Euler–Rayleigh sums for a finite-range well in three dimensions

(a) A particle in three dimensions has H = p² − λv, with ħ = 1, v = r³ for r < 1 and v = 0 beyond. Enclose the coupling λ₁ above which it has a negative level with angular momentum ℓ = 1. Also bound the next such coupling λ₂ with the same symmetry.
(b) As in (a), with ℓ = 2.
(c) As in (a), with ℓ = 3.

Bounds are rounded outwards (lower ones down, upper ones up). Gaps and percentages come from the rounded numbers as printed.

(a) Writing ψ = rYf(r), with Y a spherical harmonic, makes f a radial function in 5 dimensions, with ∇²f = f″ + 4f′/r and weight r⁴. At zero energy f ∝ 1/r³ outside, so f′(1) = −3f(1). The regular solution of −∇²f = λvf is Σ(−λ)ᵏfₖ, with f₀ = 1, and each rⁿ in vfₖ puts rⁿ⁺²/((n + 2)(n + 5)) into fₖ₊₁. With cₖ = fₖ(1) + fₖ′(1)/3, Σ(−λ)ᵏcₖ is entire of order ½ and equals Π(1 − λ/λⱼ). Newton's identities give sₖ = Σλⱼ⁻ᵏ, and sₖ^(−1/k) < λ₁ < sₖ₋₁/sₖ.

Order 1:
  f₁ = r⁵/40
  c₁ = 1/15
  s₁ = c₁ = 1/15
so λ₁ ≥ 15.

Order 2:
  f₂ = r¹⁰/5200
  c₂ = 1/1200
  s₂ = c₁s₁ − 2c₂ = 1/225 − 1/600 = 1/360
so λ₁ ≥ 18.97 and λ₁ ≤ 24.

Order 3:
  f₃ = r¹⁵/1404000
  c₃ = 1/234000
  s₃ = c₁s₂ − c₂s₁ + 3c₃ = 1/5400 − 1/18000 + 1/78000 = 1/7020
so λ₁ ≥ 19.147 and λ₁ ≤ 19.5.

Order 4:
  f₄ = r²⁰/645840000
  c₄ = 1/84240000
  s₄ = c₁s₃ − c₂s₂ + c₃s₁ − 4c₄ = 1/105300 − 1/432000 + 1/3510000 − 1/21060000 = 1/134784
so λ₁ ≥ 19.1606 and λ₁ ≤ 19.2.

So 19.1606 ≤ λ₁ ≤ 19.2000, a gap of 0.21% of λ₁ itself. Numerically (uncertified) λ₁ ≈ 19.16197. On the same scale the lower bounds 15.0000, 18.9700, 19.1470 and 19.1606 miss it by 22%, 1.0%, 0.078% and 0.0071%, and the upper bounds 24.0000, 19.5000 and 19.2000 by 25%, 1.8% and 0.20%.

Removing the first term from s₂, which works best, gives λ₂ ≥ (1/360 − 1/19.2²)^(−1/2) ≥ 123.9, against about 148.7 (uncertified).

(b) Writing ψ = r²Yf(r), with Y a spherical harmonic, makes f a radial function in 7 dimensions, with ∇²f = f″ + 6f′/r and weight r⁶. At zero energy f ∝ 1/r⁵ outside, so f′(1) = −5f(1). The regular solution of −∇²f = λvf is Σ(−λ)ᵏfₖ, with f₀ = 1, and each rⁿ in vfₖ puts rⁿ⁺²/((n + 2)(n + 7)) into fₖ₊₁. With cₖ = fₖ(1) + fₖ′(1)/5, Σ(−λ)ᵏcₖ is entire of order ½ and equals Π(1 − λ/λⱼ).

Order 1:
  f₁ = r⁵/50
  c₁ = 1/25
  s₁ = c₁ = 1/25
so λ₁ ≥ 25.

Order 2:
  f₂ = r¹⁰/7500
  c₂ = 1/2500
  s₂ = c₁s₁ − 2c₂ = 1/625 − 1/1250 = 1/1250
so λ₁ ≥ 35.35 and λ₁ ≤ 50.

Order 3:
  f₃ = r¹⁵/2250000
  c₃ = 1/562500
  s₃ = c₁s₂ − c₂s₁ + 3c₃ = 1/31250 − 1/62500 + 1/187500 = 1/46875
so λ₁ ≥ 36.056 and λ₁ ≤ 37.5.

Order 4:
  f₄ = r²⁰/1125000000
  c₄ = 1/225000000
  s₄ = c₁s₃ − c₂s₂ + c₃s₁ − 4c₄ = 1/1171875 − 1/3125000 + 1/14062500 − 1/56250000 = 11/18750000
so λ₁ ≥ 36.132 and λ₁ ≤ 36.364.

So 36.132 ≤ λ₁ ≤ 36.364, a gap of 0.64% of λ₁ itself. Numerically (uncertified) λ₁ ≈ 36.1449. On the same scale the lower bounds 25.000, 35.350, 36.056 and 36.132 miss it by 31%, 2.2%, 0.25% and 0.036%, and the upper bounds 50.000, 37.500 and 36.364 by 38%, 3.7% and 0.61%.

Removing the first term from s₂, which works best, gives λ₂ ≥ (1/1250 − 1/36.364²)^(−1/2) ≥ 151.1, against about 190.4 (uncertified).

(c) Writing ψ = r³Yf(r), with Y a spherical harmonic, makes f a radial function in 9 dimensions, with ∇²f = f″ + 8f′/r and weight r⁸. At zero energy f ∝ 1/r⁷ outside, so f′(1) = −7f(1). The regular solution of −∇²f = λvf is Σ(−λ)ᵏfₖ, with f₀ = 1, and each rⁿ in vfₖ puts rⁿ⁺²/((n + 2)(n + 9)) into fₖ₊₁. With cₖ = fₖ(1) + fₖ′(1)/7, Σ(−λ)ᵏcₖ is entire of order ½ and equals Π(1 − λ/λⱼ).

Order 1:
  f₁ = r⁵/60
  c₁ = 1/35
  s₁ = c₁ = 1/35
so λ₁ ≥ 35.

Order 2:
  f₂ = r¹⁰/10200
  c₂ = 1/4200
  s₂ = c₁s₁ − 2c₂ = 1/1225 − 1/2100 = 1/2940
so λ₁ ≥ 54.2 and λ₁ ≤ 84.

Order 3:
  f₃ = r¹⁵/3366000
  c₃ = 1/1071000
  s₃ = c₁s₂ − c₂s₁ + 3c₃ = 1/102900 − 1/147000 + 1/357000 = 1/174930
so λ₁ ≥ 55.92 and λ₁ ≤ 59.5.

Order 4:
  f₄ = r²⁰/1817640000
  c₄ = 1/471240000
  s₄ = c₁s₃ − c₂s₂ + c₃s₁ − 4c₄ = 1/6122550 − 1/12348000 + 1/37485000 − 1/117810000 = 13/129308256
so λ₁ ≥ 56.159 and λ₁ ≤ 56.862.

So 56.159 ≤ λ₁ ≤ 56.862, a gap of 1.3% of λ₁ itself. Numerically (uncertified) λ₁ ≈ 56.2069. On the same scale the lower bounds 35.000, 54.200, 55.920 and 56.159 miss it by 38%, 3.6%, 0.51% and 0.085%, and the upper bounds 84.000, 59.500 and 56.862 by 49%, 5.9% and 1.2%.

Removing the first term from s₂, which works best, gives λ₂ ≥ (1/2940 − 1/56.862²)^(−1/2) ≥ 180, against about 235.1 (uncertified).